Is there a gap in a four-state chain with the moves 03 ↔ 11 and 12 ↔ 21?

Each site of an infinite chain has the states |0⟩, |1⟩, |2⟩, |3⟩, and H = Σhᵢ, where hᵢ acts on 2 consecutive sites as P₁ + P₂ + P₃, with orthogonal projectors on
P₁: |03⟩ − 2|11⟩
P₂: 2|12⟩ + |21⟩
P₃: the span of |01⟩, |13⟩, |22⟩
Bound Δ, the infimum of the positive spectrum over all finite defects and domain walls between zero-energy states.

All bounds are rounded outwards (lower ones down, upper ones up). The percentage width comes from the printed bounds.

The moves conserve the counts N(2) and N(1) + 2N(3). Up to period 3, the repeating patterns on which no term acts are 0, 3, 02, 23, 002, 023 and 233.

Upper bounds. H maps a finite defect in such patterns only to other shapes and positions of it, and any positive level among these is at least Δ. A search of thousands of defects for low levels gave these examples:
- …000 333… and …000 11 333… form a closed class, which stays in place. On it 5H = [[1,−2], [−2,14]]. Here the lowest level is (15 − √185)/10 ≤ 0.1399.
- …000 3 000… and …000 11 000… form a closed class, which stays in place. On it 5H = [[1,−2], [−2,9]]. Here the lowest level is (5 − 2√5)/5 ≤ 0.1056.
- …000 32 000…, …000 112 000…, …000 121 000…, …000 211 000… and …000 203 000… form a closed class, which stays in place. On it 5H = [[1,−2,0,0,0], [−2,13,2,0,0], [0,2,10,2,0], [0,0,2,5,−2], [0,0,0,−2,1]]. Here the lowest level is at most 0.0210367.

On 3 sites, h₁+h₂ splits the strings on which it acts into connected classes:
001 (and 13 more with this spectrum): 1
003 011 (and 2 more with this spectrum): [[1,−2], [−2,9]]/5, characteristic polynomial 5x² − 10x + 1, eigenvalues (5 − 2√5)/5, (5 + 2√5)/5
013 (and 1 more with this spectrum): 2
030 110 (and 3 more with this spectrum): [[1,−2], [−2,4]]/5, eigenvalues 0, 1
031 103 111: [[1,0,−2], [0,1,−2], [−2,−2,8]]/5, eigenvalues 0, 1/5, 9/5
032 112 121 203 211: [[1,−2,0,0,0], [−2,8,2,0,0], [0,2,5,0,2], [0,0,0,1,−2], [0,0,2,−2,5]]/5, characteristic polynomial x(625x⁴ − 2500x³ + 3150x² − 1300x + 89), eigenvalues 0, 0.0847, 0.650, 1.35, 1.92
122 212 221: [[9,2,0], [2,5,2], [0,2,6]]/5, eigenvalues 3/5, 7/5, 2
123 213: [[4,2], [2,6]]/5, characteristic polynomial 5x² − 10x + 4, eigenvalues (5 − √5)/5, (5 + √5)/5

Lower bounds. Let εₘ be the least nonzero level of m consecutive terms with open ends. Terms more than 1 apart commute, so their products are ≥ 0, and ‖h‖ ≤ 1. Squaring the block and adding its translates, as Knabe did, then gives Δ ≥ (mεₘ − 1)/(m − 1), which no length below makes positive. More flexibly, a semidefinite program makes Σᵢⱼhᵢhⱼ/(m − |i − j|) − γΣhᵢ/m + Y⊗1 − 1⊗Y ≥ 0 on the block, where Y acts on the excited states of m − 1 terms, within each class of strings that they connect. Over all translates Y cancels and only distant products are missing, so H² ≥ γH and Δ ≥ γ.
m | largest matrix | εₘ ≥ | in the class of | unknowns in Y | γ | seconds
2 | 5 | 0.0847 | 032 | 5 | fails (≈ −0.67) | 0.04
3 | 10 | 0.0210 | 0032 | 51 | fails (≈ −0.069) | 0.1
4 | 22 | 0.0210 | 00032 | 354 | 0.0210366 | 2
5 | 51 | 0.0210 | 000032 | – | not run | 0.6

What mattered at m = 4. Each version of that inequality is limited by a worst block state (uncertified), whose products at distance 0, 1, … add up to about the best γ, in units of its energy. With Y = 0 it has 8, 43, 42, 7% of its energy on successive terms (averaged over degenerate states), whereas Y forces equal shares.
version | % of its energy in the leading parts of h | products by distance | γ
Y = 0 | P₂: 48, P₃: 41, P₁: 11 | 1.000, −1.307, 0.013, ≈0 | none
no products beyond distance 1 | P₁: 54, P₂: 45, P₃: 1 | 1.000, −1.313 | none
full | P₂: 54, P₃: 37, P₁: 9 | 1.0000, −1.0180, 0.0390, ≈0 | 0.0210366

So 0.0210366 ≤ Δ ≤ 0.0210367, a width of under 0.001% of the upper bound.